Quantum free energy of a cubic–quartic well at T = 2

With ħ and Boltzmann's constant 1, H = p²/2 + V on the whole line, and V = x⁴ − 6x³ + 9x². Bound F = −T ln Z, where Z = tr e^(−H/T).

Bounds are rounded outwards (lower ones down, upper ones up), and the gaps between them come from the printed numbers, unless stated otherwise.

Take a Gaussian state centred at 1/5 with variances 1/5 in x and 5/2 in p. By Wick, ⟨x⁴⟩ = 106/625, ⟨x³⟩ = 16/125 and ⟨x²⟩ = 6/25, so ⟨H⟩ = 5/4 + 106/625 − 96/125 + 54/25 = 7029/2500. The variances' product is (n + ½)² = 1/2, and that Bose occupation n gives the entropy S = (n + 1)ln(n + 1) − n ln n ≈ 0.5533. Any state has ⟨H⟩ − TS ≥ F (Gibbs–Bogoliubov), so F ≤ 1.7050.

Oscillator states |n⟩ of frequency 4/3 about 3/2 have ⟨H⟩ = (27/32)n² − (179/96)n + 793/192, whose lowest values are 3.109, 3.776, 4.130, 6.130, 10.172. By Peierls's inequality their Boltzmann factors sum to at most Z, so all those with n ≤ 39 together give F ≤ 1.2227.

From below, V = (2/5)x² − (6/5)x − 1/25 + P with P = (x² − 3x − 1/5)² ≥ 0. Dropping P lowers every level, and leaves a harmonic well with floor −47/50 at 3/2 and ω² = 4/5. The floor plus T ln(2 sinh(ω/2T)), about −0.9400 − 1.5928, gives F ≥ −2.5328.

Golden–Thompson, tr e^(A+B) ≤ tr e^A e^B, puts F above its classical value: Z ≤ √(T/2π) ∫e^(−V/T). The first factor is 0.56419, and interval arithmetic puts the integral at most 1.85465, so F ≥ −0.0907. Keeping ω²(x − 2)²/2 with the kinetic energy, for ω = 1, Mehler's kernel gives Z ≤ √(ω/(2π sinh(ω/T))) ∫exp((κ(x − 2)² − V)/T) with κ = ω²/2 − Tω tanh(ω/2T) ≈ 0.01016. The first factor is 0.55265, and with κ unrounded the integral is at most 1.87569, so F ≥ −0.0719.

Jensen's inequality for paths about their centroid (Feynman–Hibbs) smears V with variance 1/(12T) = 1/24 into x⁴ − 6x³ + (37/4)x² − (3/4)x + 73/192. The same formula then bounds Z from below, with an integral of at least 1.60267, so F ≤ 0.2014. Binding paths to their centroid with frequency ω = 4 (Feynman–Kleinert) cuts the variance to v = (T/ω²)(u coth u − 1) ≈ 0.03913, where u = ω/2T, and adds T ln(sinh u/u) − ω²v/2 ≈ 0.00984. The potential is then about x⁴ − 6x³ + 9.235x² − 0.7043x + 0.3666. Unrounded, it gives an integral of at least 1.60853, so F ≤ 0.1941.

Another split, picked for its gap in a larger basis, is V = 5x² − 15x − 25/4 + P with P = (x² − 3x − 5/2)². Now keep P, and let Π project on the harmonic well's lowest states. The levels of ΠHΠ bound F from above. Replacing P by the smaller PΠ(ΠPΠ)⁻¹ΠP (Bazley–Fox) bounds it from below, and changes only finitely many harmonic levels, so the rest sum exactly. Gaps are relative to the estimated mean energy above V's minimum, Δ ≈ 2.72.
states | F ≥ | F ≤ | gap/Δ | time
2 | −10.157 | 4.047 | 522% | <0.01 s
4 | −4.469 | 2.045 | 239% | <0.01 s
6 | −0.713 | 0.775 | 55% | <0.01 s
8 | 0.129 | 0.275 | 5.4% | <0.01 s
12 | 0.1872 | 0.1913 | 0.15% | <0.01 s
16 | 0.18814 | 0.18827 | 0.0048% | <0.01 s
24 | 0.1881667 | 0.1881669 | 7.4×10⁻⁶% | <0.01 s
With 12 states the first levels lie in [1.970, 1.973], [2.0123, 2.0128], [4.906, 4.915], [5.772, 5.780], [7.82, 7.87]. With the first split, 12 states would leave an unrounded gap of 8.8% of Δ. That split's harmonic bound beats the first row's lower bound.

These are the bounds on F over a range of temperatures, with each simple method's parameters chosen anew.
T | harmonic: F ≥ | classical: F ≥ | Mehler: F ≥ | 24 states | Gaussian: F ≤ | Peierls: F ≤ | Hibbs: F ≤ | Kleinert: F ≤
8 | −16.143 | −11.024 | −11.005 | [−10.952, −10.946] | −9.051 | −9.905 | −10.949 | −10.949
4 | −6.568 | −3.024 | −3.002 | [−2.888, −2.887] | −1.182 | −1.914 | −2.885 | −2.886
2 | −2.533 | −0.091 | −0.072 | [0.188, 0.189] | 1.705 | 1.223 | 0.202 | 0.195
1 | −0.904 | 0.701 | 0.721 | [1.258, 1.259] | 2.012 | 2.013 | 1.335 | 1.277
1/2 | −0.267 | 0.712 | 0.731 | [1.643, 1.644] | 2.032 | 2.031 | 1.974 | 1.676